Gap between bands −2 and −1 in the continuum model of graphene twisted by 1.25°, with a sublattice mass

Write wave vectors in the basis of two unit moiré reciprocal vectors, the second 60° anticlockwise of the first, so that G has integer entries and K = (1/3, 1/3). In one valley and in meV, layer 1 has 375 σ·p + 30 σz with p = k + G + K, and layer 2 has 375 σ·p + 15 σz with p = k + G − K. Tunnelling from 2 to 1 is T = Σ (70 + 100 σ·n) exp(iq·r), over q = (−1/3, −1/3), (2/3, −1/3), (−1/3, 2/3), where n is q's direction turned anticlockwise by 90°. Number the bands in order as …, −1, 1, …, continuing from the bare cones. Bound Δ = min E₋₁(k) − max E₋₂(k).

Bounds, including those on ‖W‖ and |k| below, are rounded outwards (lower ones down, upper ones up). Percentages and bounds on Δ come from the printed numbers.

T is 70 times one sum of three phases on its diagonal, and 100 times two others off it, and the three sums' squared sizes add up to 9. So W, which is all of H but the kinetic term, has ‖W‖ ≤ 3√(70² + 100²) + 30 ≤ 397.

H has no lowest level, so a truncated matrix A gives no bound by itself. In the window |E| < 180, and for |k| ≤ 0.578, an omitted wave keeps a margin d = 375(|G ± K| − 0.578) − 397 − 180. If every d is positive, the omitted block of H − E has an inverse between ±1/d, even while W is being switched on. So by the Schur complement, with N states kept, bands −2 and −1 lie between levels N/2 − 1 and N/2 of A − R and the same levels of A + R, where R = Σ W|p⟩⟨p|W/d over the omitted states. A bound counts only if it falls inside the window. Where a coarse search puts the edges:

states | least d | E₋₂ at (1/6, 0), in A | certified | E₋₁ at Γ, in A | certified
24 | 375(√(7/3) − 0.578) − 577 ≈ −221 | −78.18 | no bound | −40.56 | no bound
48 | 375(√(13/3) − 0.578) − 577 ≈ −13 | −77.11 | no bound | −39.70 | no bound
108 | 375(√(25/3) − 0.578) − 577 ≈ 289 | −77.022 | [−77.025, −77.019] | −39.689 | [−39.693, −39.686]

In A, E₋₂ is too low with 24 or 48 states, and E₋₁ is too low with 24 or 48 states. Threefold rotations leave 1/3 of the zone, a polygon with corners Γ = (0, 0), M′ = (1/2, −1/2), M = (0, 1/2), K′ = (2/3, −1/3) and K = (1/3, 1/3).

k | bare cones | E₋₂ | E₋₁
Γ | −217, −217 | [−77.4, −77.3] | [−39.7, −39.6]
M′ | −108, −108 | [−139.6, −139.4] | [−17.2, −17.1]
K | −217, 0 | [−147.1, −146.9] | [−10.8, −10.6]
K′ | −217, 0 | [−146.3, −146.0] | [−14.2, −14.0]

A is affine in k. On a triangle, the top Ritz value of A + R in the centre's states up to band −2 is convex, and so greatest at a corner. Six triangles give E₋₂ ≤ −41.6:

corners | top Ritz value there
Γ, M, (1/6, 1/6) | −45.8, −133.4, −101.0
Γ, (1/3, −1/6), K | −41.6, −67.7, −127.9
Γ, M′, (1/3, −1/6) | −45.7, −133.3, −100.4
(1/6, 1/6), M, K | −102.9, −132.8, −139.0
(1/3, −1/6), M′, K′ | −102.3, −132.7, −138.1
(1/3, −1/6), K′, K | −86.4, −129.7, −107.6

For E₋₁, add to A − R a large multiple of the projector on the centre's states up to band −2. By its rank, the least eigenvalue is still at most the level that bounds E₋₁. That is concave, and so least at a corner. Six triangles give E₋₁ ≥ −62.0:

corners | least eigenvalue there
Γ, M, (1/6, 1/6) | −62.0, −30.1, −21.6
Γ, (1/3, −1/6), K | −58.2, −48.9, −40.5
Γ, M′, (1/3, −1/6) | −61.9, −30.2, −23.2
(1/6, 1/6), M, K | −23.5, −24.5, −18.4
(1/3, −1/6), M′, K′ | −24.9, −24.8, −22.0
(1/3, −1/6), K′, K | −32.5, −32.1, −50.0

Conversely, E₋₂ ≥ −74.212 at (3/32, 0), found by the bisection below, and E₋₁ ≤ −39.686 at Γ, so Δ ≤ 34.526. The slack is the distance to that, as a share of its size. Now bisect the worst cell repeatedly, each half keeping its parent's bound if that is better.

triangles | max E₋₂ ≤ | min E₋₁ ≥ | Δ ≥ | slack | time
6 + 6 | −41.6 | −62.0 | −20.4 | 159% | 0.2 s
24 + 24 | −72.2 | −43.1 | 29.1 | 16% | 1.0 s
100 + 100 | −74.186 | −39.693 | 34.493 | 0.096% | 4.4 s

So 34.493 ≤ Δ ≤ 34.526 meV. Discarding the cells whose bounds rule them out puts the maximum within 0.094 of (3/32, 0) and the minimum within 0.0091 of Γ, up to symmetry.